CN¹²⁺ at a bond length of 6, lowest δ state: from a local energy fitted at a few configurations to a proof

An electron moves around two fixed nuclei on the z axis: A, of charge 7, at z = −3, and B, of charge 6, at z = 3. Its distances are a from A and b from B. E is the lowest level with angular momentum 2 about the z axis. In atomic units, without the constant Coulomb energy between A and B,
  H = −∇²/2 + V, with V = −7/a − 6/b.
A large variational calculation gives E ≈ −3.70956 (computed), and the continuum for this symmetry starts at 0. The task is to prove a lower bound without a basis set.

The configurations are |a − b| ≤ 6 ≤ a + b. Let c = (a² + b² − 36)/(2ab), the cosine of the angle between the directions to A and B. The lowest state is unique and has no nodes beyond those that its symmetry forces, so it is χ times a function of a and b, where χ = (x + iy)². As ∇²χ = 0, ∇²(χf) = χΔf, where Δf = ∇²f + 2∇χ·∇f/χ. Then
  |∇a|² = 1, |∇b|² = 1, ∇a·∇b = c, Δa = 6/a, Δb = 6/b.

The local energy of φ = χ exp(−S) is
  W = Hφ/φ = V + ΔS/2 − |∇S|²/2.
For any state ψ of this form, integration by parts gives ⟨ψ|H − W|ψ⟩ = ∫|∇ψ − ψ∇φ/φ|²/2 ≥ 0, so E ≥ inf W (Barta's inequality). Here S must be finite inside the region. It may have cusps, but no kink across a surface, which would add a delta function to W. It is easy to choose the coefficients that maximize the lowest W on a sample of configurations, but that proves nothing, since the optimum tends to push W down wherever it is not sampled. So minimize W numerically to find a counterexample, a simple configuration where W is lower, add it to the sample, and optimize again. The coefficients are rounded one at a time, optimizing the rest again. Rounding can lower W a little. The final bound is a round number just below inf W, and its gap to E comes from the printed numbers. Where W can diverge, the constraint is that its leading coefficient is not negative. Limits are for ε → 0⁺.

Take S = αa + βb + γ ln(9 − a + b) + δ(a − b)³ + η ln(3 + a + b), for which
  ∂S/∂a = α + 3δ(a − b)² + η/(3 + a + b) − γ/(9 − a + b),
  ∂S/∂b = β − 3δ(a − b)² + η/(3 + a + b) + γ/(9 − a + b),
  ΔS = 6α/a + 18δ(a − b)²/a + 6β/b − 18δ(a − b)²/b + 12δ(a − b) − 12δc(a − b) + 6η/(a(3 + a + b)) + 6η/(b(3 + a + b)) − 2η/(3 + a + b)² − 2ηc/(3 + a + b)² − 6γ/(a(9 − a + b)) + 6γ/(b(9 − a + b)) − 2γ/(9 − a + b)² + 2γc/(9 − a + b)².
The last three terms of S were picked by scanning about 40 simple ones, with constants sized from the variational wave function. That scan already optimized S over all configurations, and proved E ≥ −3.7183 with
  S = 3.377a − 0.6955b + 11.9 ln(9 − a + b) − 0.001(a − b)³ − 1.28 ln(3 + a + b).
Here the coefficients are found again from a sample, and the known optimum's gap to E sets how finely to round, and when to stop.

Begin with a sample of typical configurations, drawn at random from the variational wave function and moved to the nearest points of a coarse grid:
  a = 2, b = 5 (on the side of A): W ≈ −4.7 + 1.5α + 0.6β − 0.08438γ + 0.2035η − (0.7071α − 0.2475β − 0.07955γ + 25.77δ + 0.04596η)² − (0.6624β + 0.0552γ − 17.88δ + 0.06624η)²
  a = 1.5, b = 5.5 (on the side of A): W ≈ −5.7576 + 2α + 0.54545β − 0.11906γ + 40.727δ + 0.24667η − (0.70711α − 0.14999β − 0.065931γ + 41.141δ + 0.055711η)² − (0.69102β + 0.053155γ − 33.169δ + 0.069102η)²
  a = 1.2, b = 5.2 (on the side of A): W ≈ −6.9872 + 2.5α + 0.57692β − 0.15741γ + 53.846δ + 0.32283η − (0.70711α − 0.42608β − 0.087168γ + 54.393δ + 0.029897η)² − (0.56432β + 0.043409γ − 27.087δ + 0.060034η)²
  a = 1, b = 6 (on the side of A): W ≈ −8 + 3α + 0.5β − 0.18325γ + 160δ + 0.33917η − (0.70711α + 0.058926β − 0.046299γ + 48.614δ + 0.076603η)² − (0.70465β + 0.050332γ − 52.849δ + 0.070465η)²
  a = 1.25, b = 6.75 (on the side of A): W ≈ −6.4889 + 2.4α + 0.44444β − 0.13649γ + 166.22δ + 0.24487η − (0.70711α + 0.46617β − 0.016617γ + 21.865δ + 0.10666η)² − (0.53168β + 0.036668γ − 48.25δ + 0.048335η)²
  a = 2, b = 6 (on the side of A): W ≈ −4.5 + 1.5α + 0.5β − 0.081854γ + 28δ + 0.17218η − (0.70711α + 0.11785β − 0.045327γ + 28.284δ + 0.074996η)² − (0.69722β + 0.053632γ − 33.466δ + 0.063383η)²
  a = 1.5, b = 6.5 (on the side of A): W ≈ −5.5897 + 2α + 0.46154β − 0.11277γ + 98.462δ + 0.21191η − (0.70711α + 0.30823β − 0.028491γ + 29.916δ + 0.092303η)² − (0.63639β + 0.045457γ − 47.73δ + 0.057854η)²
  a = 0.7, b = 5.7 (on the side of A): W ≈ −11.0526 + 4.28571α + 0.526316β − 0.275561γ + 240.602δ + 0.504884η − (0.707107α − 0.267602β − 0.069622γ + 73.1031δ + 0.0467558η)² − (0.654515β + 0.046751γ − 49.0886δ + 0.0696292η)²
The last two were added one at a time, because the fits to smaller samples lost too much in rounding.

Round 1. The best coefficients for the sample are about η = −1.3, δ = −0.00011, γ = 5.2, β = −0.155 and α = 2.8363, and the lowest W in it is then −3.7099.
A counterexample is a = 6 + ε, b = ε (at B), where
  εW → 3β + γ − 324δ + η/3 − 6.
With these coefficients that is −1.7, so W → −∞. Add it to the sample.

Round 2. The best coefficients for the sample are about η = −1.3, δ = −0.00044, γ = 7.3, β = −0.3284 and α = 3.0101, and the lowest W in it is then −3.7109.
A counterexample is a = ε, b = 6 + ε (at A), where
  εW → 3α − γ/5 + 324δ + η/3 − 7.
With these coefficients that is −0.0056, so W → −∞. Add it to the sample.

Round 3. The best coefficients for the sample are about η = −1.28, δ = −0.00041, γ = 7.3, β = −0.3287 and α = 3.0066, and the lowest W in it is then −3.7113.
A counterexample is a = 5.95, b = 0.05 (between A and B, on the side of B), where
  W ≈ −121.176 + 0.504202α + 60β + 18.9841γ − 6142.35δ + 6.72269η − (0.707107α − 0.707107β − 0.456198γ + 147.686δ)².
With these coefficients that is −7.95. Add it to the sample.

Round 4. The best coefficients for the sample are about η = −1.28, δ = −0.00045, γ = 7.6, β = −0.353 and α = 3.031, and the lowest W in it is then −3.7115.
A counterexample is a = 5.8, b = 0.2 (between A and B, on the side of B), where
  W ≈ −31.21 + 0.5172α + 15β + 4.087γ − 1295δ + 1.724η − (0.7071α − 0.7071β − 0.4159γ + 133δ)².
With these coefficients that is −6.19. Add it to the sample.

Round 5. The best coefficients for the sample are about η = −1.28, δ = −0.0006, γ = 8.63, β = −0.4374 and α = 3.1157, and the lowest W in it is then −3.7122.
A counterexample is a = 5.5, b = 0.5 (between A and B, on the side of B), where
  W ≈ −13.2727 + 0.545455α + 6β + 1.23864γ − 349.091δ + 0.727273η − (0.707107α − 0.707107β − 0.353553γ + 106.066δ)².
With these coefficients that is −4.593. Add it to the sample.

Round 6. The best coefficients for the sample are about η = −1.28, δ = −0.00092, γ = 10.9, β = −0.6226 and α = 3.3017, and the lowest W in it is then −3.7139.
A counterexample is a = 5.4, b = 0.6 (between A and B, on the side of B), where
  W ≈ −11.2963 + 0.555556α + 5β + 0.944822γ − 249.6δ + 0.617284η − (0.707107α − 0.707107β − 0.336718γ + 97.7504δ)².
With these coefficients that is −3.8077. Add it to the sample.

Round 7. The best coefficients for the sample are about η = −1.28, δ = −0.00105, γ = 11.8, β = −0.696 and α = 3.3757, and the lowest W in it is then −3.7146.
A counterexample is a = 5.35, b = 0.65 (between A and B, on the side of B), where
  W ≈ −10.5392 + 0.560748α + 4.61538β + 0.834772γ − 212.301δ + 0.575126η − (0.707107α − 0.707107β − 0.328887γ + 93.7199δ)².
With these coefficients that is −3.7318. Add it to the sample.

Round 8. The best coefficients for the sample are about η = −1, δ = −0.00114, γ = 11.84, β = −0.7318 and α = 3.357, and the lowest W in it is then −3.7150.
A counterexample is a = 0.1, b = 6.1 (on the axis, on the side of A), where
  W ≈ −70.98361 + 30α + 0.4918033β − 1.967213γ + 3186.885δ + 3.290697η − (0.7071068α + 0.7071068β + 0.1537189η)².
With these coefficients that is −3.7478. Add it to the sample.

Round 9. The best coefficients for the sample are about η = −1.1, δ = −0.00114, γ = 12.14, β = −0.744 and α = 3.389, and the lowest W in it is then −3.7154.
A counterexample is a = 0.4, b = 6.4 (on the axis, on the side of A), where
  W ≈ −18.4375 + 7.5α + 0.46875β − 0.46875γ + 759.375δ + 0.792313η − (0.707107α + 0.707107β + 0.144308η)².
With these coefficients that is −3.7260. Add it to the sample.

Round 10. The best coefficients for the sample are about η = −1.13, δ = −0.0011, γ = 12.1, β = −0.7357 and α = 3.3865, and the lowest W in it is then −3.7156.
A counterexample is a = 5.9, b = 1.2 (on the side of B), where
  W ≈ −6.1864 + 0.50847α + 2.5β + 0.41002γ − 104.28δ + 0.28789η − (0.70711α + 0.012484β − 0.16154γ + 46.033δ + 0.071247η)² − (0.707β + 0.16442γ − 46.853δ + 0.07η)².
With these coefficients that is −3.7216. Add it to the sample.

Round 11. The best coefficients for the sample are about η = −1.27, δ = −0.00097, γ = 12.1, β = −0.714 and α = 3.393, and the lowest W in it is then −3.7169.
A counterexample is a = 0.8, b = 5.2 (between A and B, on the side of A), where
  W ≈ −9.9038 + 3.75α + 0.57692β − 0.24794γ + 131.49δ + 0.48077η − (0.70711α − 0.70711β − 0.10554γ + 82.138δ)².
With these coefficients that is −3.7246. Add it to the sample.

Round 12. The best coefficients for the sample are about η = −1.27, δ = −0.00103, γ = 12.1, β = −0.714 and α = 3.393, and the lowest W in it is then −3.7173.
A counterexample is a = 0.7, b = 5.3 (between A and B, on the side of A), where
  W ≈ −11.13208 + 4.285714α + 0.5660377β − 0.2843188γ + 180.9251δ + 0.5390836η − (0.7071068α − 0.7071068β − 0.1039863γ + 89.77428δ)².
With these coefficients that is −3.7191. Add it to the sample.

Round 13. The best coefficients for the sample are about η = −1.3, δ = −0.00105, γ = 12.1, β = −0.712 and α = 3.398, and the lowest W in it is then −3.7173.
A counterexample is a = 1.4, b = 7.4 (on the axis, on the side of A), where
  W ≈ −5.81081 + 2.14286α + 0.405405β − 0.11583γ + 187.645δ + 0.201591η − (0.707107α + 0.707107β + 0.119849η)².
With these coefficients that is −3.7184. Add it to the sample.

Round 14. The best coefficients for the sample are about η = −1.3, δ = −0.00105, γ = 12.1, β = −0.713 and α = 3.4, and the lowest W in it is then −3.7174.
A counterexample is a = 6.8, b = 2.1 (on the side of B), where
  W ≈ −3.8866 + 0.44118α + 1.4286β + 0.20329γ − 51.7δ + 0.14644η − (0.70711α + 0.36271β − 0.080091γ + 22.823δ + 0.089901η)² − (0.60699β + 0.14116γ − 40.225δ + 0.051008η)².
With these coefficients that is −3.7194. Add it to the sample.

Round 15. The best coefficients for the sample are about η = −1.27, δ = −0.00104, γ = 12.1, β = −0.715 and α = 3.3948, and the lowest W in it is then −3.7174.
A counterexample is a = 1.6, b = 6.2 (on the side of A), where
  W ≈ −5.34274 + 1.875α + 0.483871β − 0.106333γ + 67.6645δ + 0.20768η − (0.707107α + 0.178202β − 0.03889γ + 33.5749δ + 0.0819731η)² − (0.684284β + 0.050315γ − 43.4383δ + 0.0633596η)².
With these coefficients that is −3.7185. Add it to the sample.

Round 16. The best coefficients for the sample are about η = −1.27, δ = −0.001, γ = 11.9, β = −0.6967 and α = 3.376, and the lowest W in it is then −3.7180.
No configuration is much lower now. With S = 3.376a − 0.6967b + 11.9 ln(9 − a + b) − 0.001(a − b)³ − 1.27 ln(3 + a + b), the inequality W ≥ −3.7185, with its denominators cleared, was verified rigorously for all configurations by Bernstein subdivision. That proves E ≥ −3.7185, which leaves a gap of 0.0089 to the computed E. This bound is worse than the −3.7183 that the scan had already proved. Without rounding, the lowest W in the sample could reach −3.7178 (computed). So no coefficients can give more than about that, and the rest of the gap needs more terms.